OH⁸⁺ at a bond length of 0.3: a two-sided bound from Temple's inequality, and the terms that raise the lower bound

An electron moves around two fixed nuclei on the z axis: A, of charge 8, at z = −0.15, and B, of charge 1, at z = 0.15. Its distances are a from A and b from B. E is the ground-state energy. In atomic units, without the constant Coulomb energy between A and B,
  H = −∇²/2 + V, with V = −8/a − 1/b.
The task is to bound E from both sides, without a basis set. Proved bounds are rounded outwards at each step, starting from unrounded values. The window and the final percentages come from the printed energies, and a number after “at most” is rounded up.

Use the prolate spheroidal coordinates λ = 10(a + b)/3 and μ = 10(a − b)/3, and let p = λ² − μ², so that λ ≥ 1, −1 ≤ μ ≤ 1 and V = 140μ/(3p) − 60λ/p. The lowest state is unique and has no nodes, so it is a function of λ and μ. With Δ = ∇²,
  |∇λ|² = 400(λ² − 1)/(9p), |∇μ|² = 400(1 − μ²)/(9p), ∇λ·∇μ = 0, Δλ = 800λ/(9p), Δμ = −800μ/(9p).

Let E₁ be the next level among states of this form, or the start of their continuum if there is none. On these states (H − E)(H − E₁) ≥ 0, as no level lies between. For a trial state with mean ⟨H⟩ < E₁ and variance σ² = ⟨H²⟩ − ⟨H⟩², that gives
  ⟨H⟩ − σ²/(E₁ − ⟨H⟩) ≤ E ≤ ⟨H⟩ (Temple's inequality).
E₁ may be replaced by a proved lower bound that is still above ⟨H⟩, but not by a variational estimate, which is too high. So first bound E₁ from below.

Give the nuclei shares κ₁ and κ₂ of the kinetic energy, with κ₁ + κ₂ = 1. The two parts are hydrogen-like, with levels −32/(κ₁n²) and −1/(2κ₂n²) for n ≥ 1. At the best split, these add up to −(8/n₁ + 1/n₂)²/2. By Weyl's inequality, n₁ = n₂ = 1 bounds the lowest level, and n₁ = 2, n₂ = 1 the second. This proves E₁ ≥ −12.5.

That argument ignores how much the two nuclei's lowest orbitals overlap. The Birman–Schwinger principle uses it. Let T = (k² − ∇²)/2. The eigenvalues of T⁻¹(1/a) are 1/(kn) for n ≥ 1, and the largest belongs to the Sturmian exp(−ka). So in the inner product ⟨f|T|g⟩,
  kT⁻¹(8/a + 1/b) ≤ 9/2 + (8Π₁ + Π₂)/2,
where Π₁ and Π₂ project on the two nuclei's Sturmians. Their overlap is O = (1 + w) exp(−w), with w = 0.3k, so the second largest eigenvalue of 8Π₁ + Π₂ is Λ = 4.5 − √(12.25 + 8O²). At most one level lies below −k²/2 if 9/2 + Λ/2 ≤ k. Iterate, working from unrounded values and rounding k up:
  k | O | Λ | 9/2 + Λ/2
  5 | 0.5578 | 0.6608 | 4.8304
  4.84 | 0.5740 | 0.6418 | 4.8209
  4.83 | 0.5750 | 0.6406 | 4.8203
The condition holds at k = 4.83, which proves E₁ ≥ −11.7.

The better of these is E₁ ≥ −11.7. Now take ψ = P exp(−S). For any function g,
  H(g exp(−S)) = (Wg + ∇S·∇g − Δg/2) exp(−S), with W = V + ΔS/2 − |∇S|²/2.
The variance is the mean square of Hψ/ψ − ⟨H⟩, the deviation of the local energy. Each round shows how much of it lies in a few regions, but chooses its term by scanning a fixed list of 16 terms for P and 3 for S. A constant in a denominator is tried at two values, and the better is used. Terms are ranked by the lower bound that they give. The best term, one of the next four, the one with the lowest ⟨H⟩ and a few drawn at random are shortlisted and optimized more thoroughly, and the best of them is kept. A large variational calculation, which is no part of the proof, is done first to set the regions and the constants, to measure gains and to judge when to stop.
The tables below are only computed. Those of the shortlists use unrounded values, and leave out near-ties with the best. For each state that is kept, P is optimized again after S is rounded, and ⟨H⟩ and σ² are enclosed by quadrature with rigorous error bounds.

Start with S = 1.23λ + 1.165μ and P = 1. The local energy is
  W = −33.62(λ² − 1)/p − 54289(1 − μ²)/(1800p) − 16λ/(3p) − 46μ/(9p),
so its mean and variance follow from those of its terms, which are shown rounded:
  term | mean | covariances with the terms so far
  (λ² − 1)/p | 0.693082 | 0.064172
  (1 − μ²)/p | 0.306918 | −0.064172, 0.064172
  λ/p | 0.852491 | −0.05701, 0.05701, 0.38330
  μ/p | −0.357560 | 0.01933, −0.01933, −0.34746, 0.37608
Then ⟨H⟩ ≈ −35.27732 and σ² ≤ 1.14. Temple's correction is at most 1.14/23.5 ≤ 0.0486, which proves −35.3260 ≤ E ≤ −35.2773.

Round 1. Of five regions, which may overlap, those with the most variance are:
  region | probability | share of σ² | mean deviation there
  a < 0.06 | 7% | 5% | 0.16
  b < 0.2 | 8% | 85% | −1.7
  μ > 0.1 | 8% | 86% | −1.9
With S = αλ + βμ, some shortlisted terms for P have these values of ∇S·∇g − Δg/2:
  g = μ: (400β(1 − μ²) + 400μ)/(9p)
  g = μ²: (400(3μ² − 1) + 800β(μ − μ³))/(9p)
  g = λμ²: (400λ(2μ² − 1) + 800βλ(μ − μ³) + 400αμ²(λ² − 1))/(9p)
With all the parameters optimized again for each shortlisted term:
  term | its coefficient | ⟨H⟩ | σ² | lower bound
  μ in P | no gain (meaning under about 1% of what is left to gain)
  μ² in P | 0.043 | −35.28769 | 0.202 | −35.2962
  λμ² in P | 0.029 | −35.28506 | 0.444 | −35.3039
Keep μ² in P. Rounded, S = 1.228λ + 1.1μ and P = 1 + 0.042μ².
Then ⟨H⟩ ≈ −35.287831 and σ² ≤ 0.199. Temple's correction is at most 0.199/23.5 ≤ 0.00847, which proves −35.29631 ≤ E ≤ −35.28783.

Round 2. Of five regions, which may overlap, those with the most variance are:
  region | probability | share of σ² | mean deviation there
  b < 0.2 | 9% | 57% | 0.3
  λ > 2.68 | 9% | 11% | 0.47
  μ > 0.1 | 9% | 52% | 0.2
With S = αλ + βμ, some shortlisted terms for P have these values of ∇S·∇g − Δg/2:
  g = λμ: (400αμ(λ² − 1) + 400βλ(1 − μ²))/(9p)
  g = μ⁵: (2000(3μ⁵ − 2μ³) + 2000β(μ⁴ − μ⁶))/(9p)
  g = μ³: (1200(2μ³ − μ) + 1200β(μ² − μ⁴))/(9p)
  g = 1/λ²: (1200/λ⁴ + 800α/λ³ − 400/λ² − 800α/λ)/(9p)
With all the parameters optimized again for each shortlisted term:
  term | its coefficient | ⟨H⟩ | σ² | lower bound
  λμ in P | −0.017 | −35.286960 | 0.198 | −35.29535
  μ⁵ in P | 0.0062 | −35.288255 | 0.107 | −35.29278
  μ in P | −0.27 | −35.288318 | 0.0543 | −35.29062
  μ³ in P | 0.016 | −35.288336 | 0.0621 | −35.29097
  μ³ in S | −0.014 | −35.288345 | 0.0633 | −35.29103
  1/λ² in P | −0.0067 | −35.288639 | 0.159 | −35.29539
Keep μ in P, although 1/λ² in P gives a lower ⟨H⟩. Rounded, S = 1.227λ + 0.84μ and P = 1 + 0.093μ² − 0.27μ.
Then ⟨H⟩ ≈ −35.288290 and σ² ≤ 0.0555. Temple's correction is at most 0.0555/23.5 ≤ 0.00237, which proves −35.29066 ≤ E ≤ −35.28828.

Round 3. Of five regions, which may overlap, those with the most variance are:
  region | probability | share of σ² | mean deviation there
  a < 0.06 | 7% | 11% | −0.02
  λ > 2.68 | 9% | 45% | 0.51
  μ < −0.95 | 8% | 13% | −0.02
With S = αλ + βμ, some shortlisted terms for P have these values of ∇S·∇g − Δg/2:
  g = μ/λ: (400μ/λ³ + 400αμ/λ² + 400β/λ + 400μ/λ − 400αμ − 400βμ²/λ)/(9p)
  g = 1/λ: (400/λ³ + 400α/λ² − 400α)/(9p)
  g = λμ⁴: (1200λ(3μ⁴ − 2μ²) + 1600βλ(μ³ − μ⁵) + 400αμ⁴(λ² − 1))/(9p)
With all the parameters optimized again for each shortlisted term:
  term | its coefficient | ⟨H⟩ | σ² | lower bound
  μ/λ in P | 0.011 | −35.288745 | 0.0367 | −35.29030
  λμ² in P | no gain
  1/λ in P | −0.017 | −35.289335 | 0.0149 | −35.28997
  λμ⁴ in P | 0.0029 | −35.288357 | 0.0486 | −35.29042
  μ³ in S | −0.051 | −35.288294 | 0.0500 | −35.29041
Keep 1/λ in P. Rounded, S = 1.237λ + 0.84μ and P = 1 + 0.092μ² − 0.263μ − 0.017/λ.
Then ⟨H⟩ ≈ −35.2893318 and σ² ≤ 0.0152. Temple's correction is at most 0.0152/23.5 ≤ 6.47×10⁻⁴, which proves −35.289979 ≤ E ≤ −35.289331.

Round 4. Of five regions, which may overlap, those with the most variance are:
  region | probability | share of σ² | mean deviation there
  b < 0.2 | 9% | 36% | 0.03
  λ > 2.68 | 9% | 31% | 0.21
  μ > 0.1 | 9% | 34% | 0.15
With S = αλ + βμ, some shortlisted terms for P have these values of ∇S·∇g − Δg/2:
  g = μ⁶: (1200(7μ⁶ − 5μ⁴) + 2400β(μ⁵ − μ⁷))/(9p)
  g = λ³: (1200(λ − 2λ³) + 1200α(λ⁴ − λ²))/(9p)
  g = μ⁴: (800(5μ⁴ − 3μ²) + 1600β(μ³ − μ⁵))/(9p)
  g = λ²: (400(1 − 3λ²) + 800α(λ³ − λ))/(9p)
With all the parameters optimized again for each shortlisted term:
  term | its coefficient | ⟨H⟩ | σ² | lower bound
  μ⁶ in P | 0.0018 | −35.2893528 | 0.00979 | −35.289768
  λ³ in P | −0.00051 | −35.2894916 | 0.00967 | −35.289902
  μ³ in P | 0.0024 | −35.2893491 | 0.0145 | −35.289963
  1/λ² in P | 0.0095 | −35.2893831 | 0.0131 | −35.289939
  μ⁴ in P | 0.0038 | −35.2893553 | 0.00869 | −35.289723
  μ⁵ in P | −0.0016 | −35.2893244 | 0.0142 | −35.289926
  λ² in P | −0.0034 | −35.2895188 | 0.00832 | −35.289871
Keep μ⁴ in P, although λ² in P gives a lower ⟨H⟩. Rounded, S = 1.237λ + 0.82μ and P = 1 + 0.0934μ² − 0.284μ − 0.017/λ + 0.0036μ⁴.
Then ⟨H⟩ ≈ −35.2893454 and σ² ≤ 0.00898. Temple's correction is at most 0.00898/23.5 ≤ 3.83×10⁻⁴, which proves −35.289729 ≤ E ≤ −35.289345.
In one more round, the computed lower bound comes within the search's tolerance of the large calculation's E, and the search stops without proving it.

The window is 3.8×10⁻⁴ wide, at most 1.1×10⁻⁵ of the binding energy below the continuum at 0. The large variational calculation gives E ≈ −35.289583 and E₁ ≤ −10.3 (computed). So 38% of the window lies below E, and a better bound on E₁ could cut Temple's correction by at most 6%.